Extended Bose–Hubbard model on the stacked honeycomb lattice at fixed chemical potential: moment bootstrap

Each site of the infinite stacked honeycomb lattice (honeycomb layers directly above one another) holds any number of bosons, n = b†b. A site has 3 in-plane bonds and 2 interlayer bonds.
H = −Σ_in-plane (b_i†b_j + h.c.) − 0.1 Σ_interlayer (b_i†b_j + h.c.) + (2/3) Σ_in-plane n_i n_j + (1/15) Σ_interlayer n_i n_j + (3/2) Σ n_i(n_i − 1) − (9/2) Σ n_i.
Bound e, the lowest energy per site over all particle numbers.

Bounds and proved ranges are rounded outwards (lower ends down, upper ends up). Gaps come from the rounded bounds.

For a first lower bound, dropping (b_i − b_j)†(b_i − b_j) ≥ 0 and n_i n_j ≥ 0 from every bond leaves (3/2)n(n − 1) − 7.7n on each site. For n = 0, 1, 2, … this convex function starts 0, −7.7, −12.4, −14.1, −12.8, −17/2, so e ≥ −14.1.

Trial states give the upper bounds −6.541 from a mean-field product with ⟨n⟩ = 1.65 and |⟨b⟩| = 1.23; −6.650 from a product of clusters of 4 sites.

The bootstrap works with the moments of a large periodic lattice's ground state, which stays a ground state when averaged over the space group, complex conjugation and the global phase. Let 1 be a neighbour of site 0 across an in-plane bond and 2 be a neighbour across an interlayer bond, and average over the choices. Then
e = −(9/2)⟨n⟩ + (3/2)⟨b†²b²⟩ − 3⟨b₀†b₁⟩ − 0.2⟨b₀†b₂⟩ + ⟨n₀n₁⟩ + (1/15)⟨n₀n₂⟩.
Minimizing this under constraints that the ground state obeys gives a lower bound. For any operators O, the matrix ⟨O†O′⟩ is positive (positivity), and ⟨[H, O]⟩ = 0 (stationarity). As no O can lower the energy, the matrix G(O, O′) = ½⟨O†[H, O′] + O′†[H, O]⟩ is positive too (stability). For example,
G(b, b) = (9/2)⟨n⟩ − 3⟨b†²b²⟩ + 3⟨b₀†b₁⟩ + 0.2⟨b₀†b₂⟩ − 2⟨n₀n₁⟩ − (2/15)⟨n₀n₂⟩
G(b†, b†) = −9/2 + (109/30)⟨n⟩ + 3⟨b†²b²⟩ − 3⟨b₀†b₁⟩ − 0.2⟨b₀†b₂⟩ + 2⟨n₀n₁⟩ + (2/15)⟨n₀n₂⟩
G(n, n) = 3⟨b₀†b₁⟩ + 0.2⟨b₀†b₂⟩
G(b², b²) = 6⟨b†²b²⟩ − 6⟨b†³b³⟩ + 6⟨b₀†²b₀b₁⟩ + 0.4⟨b₀†²b₀b₂⟩ − 4⟨b₀†²b₁†b₀²b₁⟩ − (4/15)⟨b₀†²b₂†b₀²b₂⟩
G(b†b², b†b²) = (3/2)⟨b†²b²⟩ − (9/2)⟨b†³b³⟩ − 3⟨b†⁴b⁴⟩ + 6⟨b₀†²b₀b₁⟩ + 0.4⟨b₀†²b₀b₂⟩ − 2⟨b₀†²b₁†b₀²b₁⟩ − (2/15)⟨b₀†²b₂†b₀²b₂⟩ + 3⟨b₀†³b₀²b₁⟩ + 0.2⟨b₀†³b₀²b₂⟩ − 2⟨b₀†³b₁†b₀³b₁⟩ − (2/15)⟨b₀†³b₂†b₀³b₂⟩
G(b†², b†²) = −12 + (308/15)⟨n⟩ + 30⟨b†²b²⟩ + 6⟨b†³b³⟩ − 12⟨b₀†b₁⟩ − 0.8⟨b₀†b₂⟩ + 16⟨n₀n₁⟩ + (16/15)⟨n₀n₂⟩ − 6⟨b₀†²b₀b₁⟩ − 0.4⟨b₀†²b₀b₂⟩ + 4⟨b₀†²b₁†b₀²b₁⟩ + (4/15)⟨b₀†²b₂†b₀²b₂⟩
G(b, b†b²) = (3/2)⟨b†²b²⟩ − 3⟨b†³b³⟩ + 3⟨b₀†²b₀b₁⟩ + 0.2⟨b₀†²b₀b₂⟩ − 2⟨b₀†²b₁†b₀²b₁⟩ − (2/15)⟨b₀†²b₂†b₀²b₂⟩

The first rung is positivity for the operators 1, b₀², b₀³, and b, b† and n on site 0 and its 5 neighbours. Later rungs add stationarity and stability, which grow with the moments in use, and these groups of operators with their adjoints (not counting any that the first rung has):
hops (10 operators): b_i†b_j, n_j on bonds at site 0
far (28 operators): b within two steps
cubics (52 operators): b_i, n_i b_i, n_i b_j, b_i†b_j² on the hops' bonds
pairs (21 operators): b_i², b_i b_j there
quartics (31 operators): b_i†²b_i², b_i†²b_i b_j, n_i n_j there
integers: ⟨O†(n₀ − m)(n₀ − m − 1)O′⟩ is positive, for m = 0…3 and O of degree 2 or less
Each dual certificate is checked in interval arithmetic. Its residual is controlled by a priori bounds ⟨b†ᵏbᵏ⟩ ≤ 3.6, 9.2, 21, 41, … for k = 1, 2, …, which follow from G(bᵏ, bᵏ) ≥ 0.

Each row keeps the earlier constraints. Where there was a choice, the first column shows the gap that each candidate would leave, and the best was taken. Gaps to −6.650 are relative to the size of the best trial state's hopping energy, which is 4.89.
gap if added | added | moments | largest matrix | e ≥ | gap | seconds (other candidates excluded)
– | first rung | 13 | 7 | −8.245 | 33% | 0.02
– | stationarity and stability | 37 | 7 | −8.245 | 33% | 0.03
hops 9.9%, far 33%, cubics 22%, pairs 33%, quartics 32%, integers 31% | hops | 144 | 17 | −7.135 | 9.9% | 0.09
far 9.9%, cubics 8.2%, pairs 8.7%, quartics 7.9%, integers 9.9% | quartics | 314 | 48 | −7.038 | 7.9% | 0.3
far 7.9%, cubics 7.3%, pairs 7.9%, integers 7.8% | cubics | 913 | 48 | −7.006 | 7.3% | 2
far 5.4%, pairs 7.3%, integers 7.3% | far | 1360 | 48 | −6.916 | 5.4% | 6
pairs 5.4%, integers 5.4% | pairs | 1360 | 48 | −6.916 | 5.4% | 4
– | integers | 1360 | 48 | −6.915 | 5.4% | 7
The last rung has 86 stationarity equations. Its gap is 8.7% without stability, 8.0% without hops, 7.7% without cubics, 7.3% without far, 6.6% without quartics, 5.6% without stationarity and still 5.4% without pairs or without integers.

Some optimal moments of the first and last rungs follow. They are uncertified, and quantities at an optimum use their unrounded values. Extremizing a moment on the last rung, with the energy held below the best trial state's, proves a range for it. A dash marks a first-rung moment that isn't in e, or a range that wasn't calculated.
moment | first rung | last rung | proved range
⟨n⟩ | 1.79 | 1.67 | 1.55 to 1.77
⟨b†²b²⟩ | 1.42 | 1.91 | 1.55 to 2.23
⟨b₀†b₁⟩ | 1.79 | 1.58 | 1.37 to 1.66
⟨b₀†b₂⟩ | 1.792 | 1.426 | –
⟨n₀n₁⟩ | 3.212 | 2.575 | –
⟨b†³b³⟩ | – | 1.441 | –
At the last optimum, G(b, b†b²)² ≤ G(b, b) G(b†b², b†b²) reads 0.445² ≤ 1.29 × 4.02. The density is strictly between 1 and 2, which excludes a Mott insulator of integer filling. In all, −6.915 ≤ e ≤ −6.650. Fitted to the last rung's moments, the operator A ≈ b₀ + 0.18n₀b₀ − 0.57 Σ_in-plane b_j − 0.043 Σ_interlayer b_j + 0.087n₀ Σ_in-plane b_j − 0.021n₀ Σ_interlayer b_j + 0.067 Σ_in-plane n_j b_j − 0.025 Σ_interlayer n_j b_j has ⟨A†A⟩ = 0.00059 before rounding, against 1.7 for its first term alone, so its square is a nearly tight constraint.

With stationarity, stability, hops, quartics and cubics added, at other chemical potentials:
coefficient of Σ n | e ≥ | trial state's e | ⟨n⟩
−3 | −4.71 | −4.38 | 1.20 to 1.50
−15/4 | −5.80 | −5.46 | 1.36 to 1.65
−21/4 | −8.33 | −7.95 | 1.66 to 1.94
−6 | −9.76 | −9.36 | 1.81 to 2.09